Three Coulomb attractions of strengths 1, 4 and 2 between masses 2, 3 and 4

In the 3D continuum (ħ = 1), three particles with masses 2, 3 and 4 have
H = p₁²/4 + p₂²/6 + p₃²/8 − 1/r₁₂ − 4/r₁₃ − 2/r₂₃.
E is the bottom of the spectrum at zero total momentum.

Final and intermediate bounds are rounded outwards (lower ones down, upper ones up), with their coefficients rounded in the safe direction. Gaps come from the printed bounds.

1. Pairs. If the momentum k is conjugate to a separation r, then ak² − g/r is a hydrogen atom, so at least −g²/(4a). A sum of such terms is at least the sum of their minima. If each particle splits its kinetic energy equally among its pairs, they get a = 5/24, 3/16, 7/48, and E ≥ −(1/(5/24) + 16/(3/16) + 4/(7/48))/4 = −3086/105 ≥ −29.40.

2. Pairs at zero total momentum. Each of these momenta is conjugate to its pair's separation, and is squared using p₁ + p₂ + p₃ = 0:
k₁₂ = 0.4p₁ − 0.6p₂, k₁₂² = 0.4p₁² + 0.6p₂² − 0.24p₃²
k₁₃ = 2p₁/3 − p₃/3, k₁₃² = 2p₁²/3 − 2p₂²/9 + p₃²/3
k₂₃ = 0.8p₂ − p₃/5, k₂₃² = −0.16p₁² + 0.8p₂² + p₃²/5
The kinetic energy is at least 0.132k₁₂² + 0.345k₁₃² + 0.205k₂₃², term by term:
p₁²: 0.4·0.132 + (2/3)·0.345 − 0.16·0.205 = 1/4
p₂²: 0.6·0.132 − (2/9)·0.345 + 0.8·0.205 ≤ 1/6
p₃²: −0.24·0.132 + (1/3)·0.345 + 0.2·0.205 ≤ 1/8
So E ≥ −(1/0.132 + 16/0.345 + 4/0.205)/4 ≥ −18.37.

3. Local energy. The positive ψ = exp(−1.2r₁₂ − 16r₁₃/3 − 24r₂₃/7) cancels every 1/r, and by Barta's inequality E is at least the least value of
Hψ/ψ = −0.6 − 32/3 − 24/7 − 3.2·cos θ₁ − (48/35)·cos θ₂ − (32/7)·cos θ₃,
where θᵢ is the triangle's angle at i. With unit vectors eᵢ along the opposite sides, taken round the triangle, Σ wᵢ cos θᵢ = w₁w₂w₃(Σ 1/wᵢ² − |Σ eᵢ/wᵢ|²)/2. Here that vector's length is at least 35/48 − 7/32 − 5/16 ≥ 0, so the cosine terms are largest on a line with particle 2 in the middle, where they give 32/7 + 3.2 − 48/35 = 6.4. So E ≥ −21.10.

4. A trial state. Any state's mean energy bounds E from above. Put r₁₂ = x + y, r₁₃ = x + z, r₂₃ = y + z, with volume r₁₂r₁₃r₂₃ dx dy dz. For the weight exp(−αx − βy − γz), let Π = αβγ. In units of 1/Π³, the overlap (the integral of 1) is 2(α + β + γ)(αβ + αγ + βγ) − 4Π, and the integral of 1/r₁₂ is 2α²β² + (α + β + γ)Π. By parts, ψ = e^(−F) has ⟨p²⟩ = ⟨∇²F⟩/2. Take ψ = exp(−r₁₂/2 − 3r₁₃/2 − r₂₃).
ψ² has (α, β, γ) = (4, 3, 5), Π = 60 and overlap 2·12·47 − 4·60 = 888. 1/r₁₂ gives 2·12² + 720 = 1008, 1/r₁₃ gives 2·20² + 720 = 1520 and 1/r₂₃ gives 2·15² + 720 = 1170.
Then p₁² gives (1/2)·1008 + (3/2)·1520 = 2784, p₂² gives (1/2)·1008 + 1170 = 1674 and p₃² gives (3/2)·1520 + 1170 = 3450. The kinetic energy is (1/4)·2784 + (1/6)·1674 + (1/8)·3450 = 5625/4 and the net attraction is 1008 + 4·1520 + 2·1170 = 9428.
Multiplying the exponents by λ gives ⟨H⟩ ≤ 1.5837λ² − 10.617λ. At λ ≈ 3.352, E ≤ −10.617²/(4·1.5837) ≤ −17.79.

Result: −18.37 ≤ E ≤ −17.79. Relative to the trial state's total binding, 17.79, the gaps are 65.3% (equal shares), 3.3% (tuned shares) and 18.6% (local energy). A large basis gives −17.82 (uncertified), 0.55 above the lower bound and 0.03 below the upper.

Since ⟨k²⟩ ≥ ⟨1/r⟩², step 2 also shows that the true ground state has Σ a(⟨1/r⟩ − g/(2a))² ≤ 18.37 − 17.79 = 0.58. Hence
⟨1/r₁₂⟩ lies within √(0.58/0.132) of 1/(2·0.132), so between 1.69 and 5.89; the trial state has 3.80.
⟨1/r₁₃⟩ lies within √(0.58/0.345) of 4/(2·0.345), so between 4.50 and 7.10; the trial state has 5.74.
⟨1/r₂₃⟩ lies within √(0.58/0.205) of 2/(2·0.205), so between 3.19 and 6.57; the trial state has 4.42.

Second case. Three particles with masses 2, 3 and 4 have
H = p₁²/4 + p₂²/6 + p₃²/8 − 1/r₁₂ − 4/r₁₃ − 4/r₂₃.

1. Pairs. If each particle splits its kinetic energy equally among its pairs, they get a = 5/24, 3/16, 7/48, and E ≥ −(1/(5/24) + 16/(3/16) + 16/(7/48))/4 = −5246/105 ≥ −49.97.

2. Pairs at zero total momentum.
k₁₂ = 0.6p₁ − 0.4p₂, k₁₂² = 0.6p₁² + 0.4p₂² − 0.24p₃²
k₁₃ = 0.8p₁ − p₃/5, k₁₃² = 0.8p₁² − 0.16p₂² + p₃²/5
k₂₃ = 0.7p₂ − 0.3p₃, k₂₃² = −0.21p₁² + 0.7p₂² + 0.3p₃²
The kinetic energy is at least 0.08k₁₂² + 0.322k₁₃² + 0.265k₂₃², term by term:
p₁²: 0.6·0.08 + 0.8·0.322 − 0.21·0.265 ≤ 1/4
p₂²: 0.4·0.08 − 0.16·0.322 + 0.7·0.265 ≤ 1/6
p₃²: −0.24·0.08 + 0.2·0.322 + 0.3·0.265 ≤ 1/8
So E ≥ −(1/0.08 + 16/0.322 + 16/0.265)/4 ≥ −30.65.

3. Local energy. The positive ψ = exp(−1.2r₁₂ − 16r₁₃/3 − 48r₂₃/7) cancels every 1/r, and by Barta's inequality E is at least the least value of
Hψ/ψ = −0.6 − 32/3 − 96/7 − 3.2·cos θ₁ − (96/35)·cos θ₂ − (64/7)·cos θ₃,
where θᵢ is the triangle's angle at i. Dropping the square leaves ((64/7)·3.2/(96/35) + (64/7)·(96/35)/3.2 + 3.2·(96/35)/(64/7))/2 = 35764/3675. So E ≥ −34.72.

4. A trial state. Take ψ = exp(−r₁₂ − 5r₁₃/2 − 7r₂₃/2).
ψ² has (α, β, γ) = (7, 9, 12), Π = 756 and overlap 2·28·255 − 4·756 = 11256. 1/r₁₂ gives 2·63² + 21168 = 29106, 1/r₁₃ gives 2·84² + 21168 = 35280 and 1/r₂₃ gives 2·108² + 21168 = 44496.
Then p₁² gives 29106 + (5/2)·35280 = 117306, p₂² gives 29106 + (7/2)·44496 = 184842 and p₃² gives (5/2)·35280 + (7/2)·44496 = 243936. The kinetic energy is (1/4)·117306 + (1/6)·184842 + (1/8)·243936 = 181251/2 and the net attraction is 29106 + 4·35280 + 4·44496 = 348210.
Multiplying the exponents by λ gives ⟨H⟩ ≤ 8.0514λ² − 30.935λ. At λ ≈ 1.921, E ≤ −30.935²/(4·8.0514) ≤ −29.71.

Result: −30.65 ≤ E ≤ −29.71. Relative to the trial state's total binding, 29.71, the gaps are 68.2% (equal shares), 3.2% (tuned shares) and 16.9% (local energy). A large basis gives −29.78 (uncertified).

Since ⟨k²⟩ ≥ ⟨1/r⟩², step 2 also shows that the true ground state has Σ a(⟨1/r⟩ − g/(2a))² ≤ 30.65 − 29.71 = 0.94. Hence
⟨1/r₁₂⟩ lies within √(0.94/0.08) of 1/(2·0.08), so between 2.82 and 9.68; the trial state has 4.97.
⟨1/r₁₃⟩ lies within √(0.94/0.322) of 4/(2·0.322), so between 4.50 and 7.92; the trial state has 6.02.
⟨1/r₂₃⟩ lies within √(0.94/0.265) of 4/(2·0.265), so between 5.66 and 9.44; the trial state has 7.59.

Third case. Three particles with masses 2, 3 and 4 have
H = p₁²/4 + p₂²/6 + p₃²/8 − 1/r₁₂ − 6/r₁₃ − 1/r₂₃.

1. Pairs. If each particle splits its kinetic energy equally among its pairs, they get a = 5/24, 3/16, 7/48, and E ≥ −(1/(5/24) + 36/(3/16) + 1/(7/48))/4 = −1782/35 ≥ −50.92.

2. Pairs at zero total momentum.
k₁₂ = p₁/8 − 7p₂/8, k₁₂² = p₁²/8 + 7p₂²/8 − 7p₃²/64
k₁₃ = 2p₁/3 − p₃/3, k₁₃² = 2p₁²/3 − 2p₂²/9 + p₃²/3
k₂₃ = 0.9p₂ − p₃/10, k₂₃² = −0.09p₁² + 0.9p₂² + p₃²/10
The kinetic energy is at least 0.129k₁₂² + 0.371k₁₃² + 0.151k₂₃², term by term:
p₁²: (1/8)·0.129 + (2/3)·0.371 − 0.09·0.151 ≤ 1/4
p₂²: (7/8)·0.129 − (2/9)·0.371 + 0.9·0.151 ≤ 1/6
p₃²: −(7/64)·0.129 + (1/3)·0.371 + 0.1·0.151 ≤ 1/8
So E ≥ −(1/0.129 + 36/0.371 + 1/0.151)/4 ≥ −27.86.

3. Local energy. The positive ψ = exp(−1.2r₁₂ − 8r₁₃ − 12r₂₃/7) cancels every 1/r, and by Barta's inequality E is at least the least value of
Hψ/ψ = −0.6 − 24 − 6/7 − 4.8·cos θ₁ − (24/35)·cos θ₂ − (24/7)·cos θ₃,
where θᵢ is the triangle's angle at i. With unit vectors eᵢ along the opposite sides, taken round the triangle, Σ wᵢ cos θᵢ = w₁w₂w₃(Σ 1/wᵢ² − |Σ eᵢ/wᵢ|²)/2. Here that vector's length is at least 35/24 − 5/24 − 7/24 ≥ 0, so the cosine terms are largest on a line with particle 2 in the middle, where they give 4.8 + 24/7 − 24/35 = 264/35. So E ≥ −33.

4. A trial state. Take ψ = exp(−r₁₂/2 − 3r₁₃ − r₂₃).
ψ² has (α, β, γ) = (7, 3, 8), Π = 168 and overlap 2·18·101 − 4·168 = 2964. 1/r₁₂ gives 2·21² + 3024 = 3906, 1/r₁₃ gives 2·56² + 3024 = 9296 and 1/r₂₃ gives 2·24² + 3024 = 4176.
Then p₁² gives (1/2)·3906 + 3·9296 = 29841, p₂² gives (1/2)·3906 + 4176 = 6129 and p₃² gives 3·9296 + 4176 = 32064. The kinetic energy is (1/4)·29841 + (1/6)·6129 + (1/8)·32064 = 49959/4 and the net attraction is 3906 + 6·9296 + 4176 = 63858.
Multiplying the exponents by λ gives ⟨H⟩ ≤ 4.2139λ² − 21.544λ. At λ ≈ 2.556, E ≤ −21.544²/(4·4.2139) ≤ −27.53.

Result: −27.86 ≤ E ≤ −27.53. Relative to the trial state's total binding, 27.53, the gaps are 85.0% (equal shares), 1.2% (tuned shares) and 19.9% (local energy). A large basis gives −27.58 (uncertified).

Since ⟨k²⟩ ≥ ⟨1/r⟩², step 2 also shows that the true ground state has Σ a(⟨1/r⟩ − g/(2a))² ≤ 27.86 − 27.53 = 0.33. Hence
⟨1/r₁₂⟩ lies within √(0.33/0.129) of 1/(2·0.129), so between 2.27 and 5.48; the trial state has 3.37.
⟨1/r₁₃⟩ lies within √(0.33/0.371) of 6/(2·0.371), so between 7.14 and 9.03; the trial state has 8.02.
⟨1/r₂₃⟩ lies within √(0.33/0.151) of 1/(2·0.151), so between 1.83 and 4.79; the trial state has 3.60.